Electron capture from Li²⁺ (n = 3) into N⁶⁺ (n = 6)

An electron in ℝ³ has H = −½Δ − 7/r_A − 3/r_B in atomic units, with A and B fixed R apart. In ξ = (r_A+r_B)/R and η = (r_B−r_A)/R, the level 7iπ of NLi⁹⁺ has axial angular momentum m = 1, no node in ξ and 5 nodes in η, and 8kπ has one more in η (the names are those of the united atom). How close do their energies E come for 15 ≤ R ≤ 25?

Bounds are rounded outwards (lower ones down, upper ones up). Percentages and the tables' bounds on the gap come from the printed numbers.

A's n = 6 parabolic state with n₁ = 0, n₂ = 4 has E ≈ −49/72 − 3/R − 108/(7R²) − 3294/(49R³), and B's n = 3 state with n₂ = 1 has E ≈ −1/2 − 7/R − 21/(2R²) + 7/R³. To order 1/R these uncertified curves meet at 4/(13/72) = 22.2, and with all their terms at 19.7. Their combinations have 4 + 1 = 5 or 6 nodes in η.

With E = −2p²/R², 2r_Ar_B(H−E) is the sum of X = −∂(ξ²−1)∂ + 1/(ξ²−1) + p²(ξ²−1) − 10Rξ on ξ > 1 and Y = −∂(1−η²)∂ + 1/(1−η²) + p²(1−η²) − 4Rη on |η| < 1. Both levels use X's lowest eigenvalue α, with Y's sixth or seventh β. Those never coincide, so 7iπ and 8kπ can't cross. As α + β grows with p and vanishes at a level, the level is above a trial energy exactly when α + β > 0 there. On Laguerre and Legendre series, X and Y are diagonal plus a sum of squares. Dropping the squares beyond a cut gives exact floors under α and β, and zeroing the coefficients beyond it gives ceilings.
At R = 19.8 and p = 13.17, 7iπ has α ≤ −160.0 and β ≤ 159.7, so α + β ≤ −0.3, and 8kπ has α ≥ −160.1 and β ≥ 160.3, so α + β ≥ 0.2. In Y, 173.4(1−η²) − 79.20η crests at η = −0.23 with the value 182.4, 22.7 above 7iπ's β ≈ 159.7, so the electron has to tunnel from B to A.

At 19.8, cuts at N Laguerre and L Legendre terms give:
N | L | 7iπ | 8kπ | apart by at least | time
2 | 12 | [−1.50, −0.88] | [−1.22, −0.81] | overlap | 20 ms
2 | 14 | [−0.944, −0.883] | [−0.902, −0.859] | overlap | 20 ms
3 | 16 | [−0.911, −0.885] | [−0.884, −0.879] | 0.001 | 20 ms
3 | 18 | [−0.8884, −0.8866] | [−0.8831, −0.8822] | 0.0035 | 30 ms
3 | 20 | [−0.88703, −0.88688] | [−0.88253, −0.88239] | 0.00435 | 30 ms
4 | 23 | [−0.88690, −0.88689] | [−0.88241, −0.88240] | 0.00448 | 30 ms

From 15 to 25 the two trade places. The last column has each one's probability (uncertified) of being on B's side of the crest in Y's potential.
R | 7iπ | 8kπ | gap ≤ | on B
15 | [−1.034, −1.033] | [−0.972, −0.971] | 0.063 | 0.77, 0.26
18.5 | [−0.917, −0.916] | [−0.904, −0.903] | 0.014 | 0.81, 0.19
19.4 | [−0.8948, −0.8947] | [−0.8893, −0.8892] | 0.0056 | 0.61, 0.39
19.8 | [−0.886899, −0.886898] | [−0.882408, −0.882407] | 0.00450 | 0.32, 0.68
20.2 | [−0.8804, −0.8803] | [−0.8750, −0.8749] | 0.0055 | 0.10, 0.90
21 | [−0.870, −0.869] | [−0.860, −0.859] | 0.011 | 0.01, 0.99
25 | [−0.832, −0.831] | [−0.798, −0.797] | 0.035 | <0.01, >0.99

A table says nothing between its rows, but the product RE falls as R grows, by the virial theorem. So on a stretch [x, y] the gap is at least (y × 8kπ's floor at y − x × 7iπ's ceiling at x)/y. For instance,
on [24.06, 25], (24.06×0.838 − 25×0.798)/25 ≥ 0.00849;
on [23.3, 24.06], (23.3×0.845 − 24.06×0.811)/24.06 ≥ 0.00730;
on [22.68, 23.3], (22.68×0.851 − 23.3×0.822)/23.3 ≥ 0.00635;
on [19.842, 19.887], (19.842×0.8861 − 19.887×0.8809)/19.887 ≥ 0.00319;
on [19.798, 19.842], (19.798×0.8869 − 19.842×0.8817)/19.842 ≥ 0.00323;
on [19.754, 19.798], (19.754×0.8877 − 19.798×0.8825)/19.798 ≥ 0.00322;
on [15.5, 16.47], (15.5×1.012 − 16.47×0.942)/16.47 ≥ 0.0103;
on [15, 15.5], (15×1.033 − 15.5×0.962)/15.5 ≥ 0.0376.
42 stretches prove a gap of at least 0.00300, 77 stretches (1.8 s) prove 0.00410, and 165 stretches (4.1 s) prove 0.00442. So the least gap is in [0.00442, 0.00450], which fixes it to 1.8%; its top end is 0.90% of Li²⁺'s n = 3 binding energy.

The slopes of the two series differ by 4/R² − 9.86/R³ − 223/R⁴ = 0.00748 at R = 19.8. With that, Landau–Zener theory (no bound) gives even odds of capture in one passage at the radial speed π(0.00450)²/(2 ln 2 × 0.00748) = 0.0061.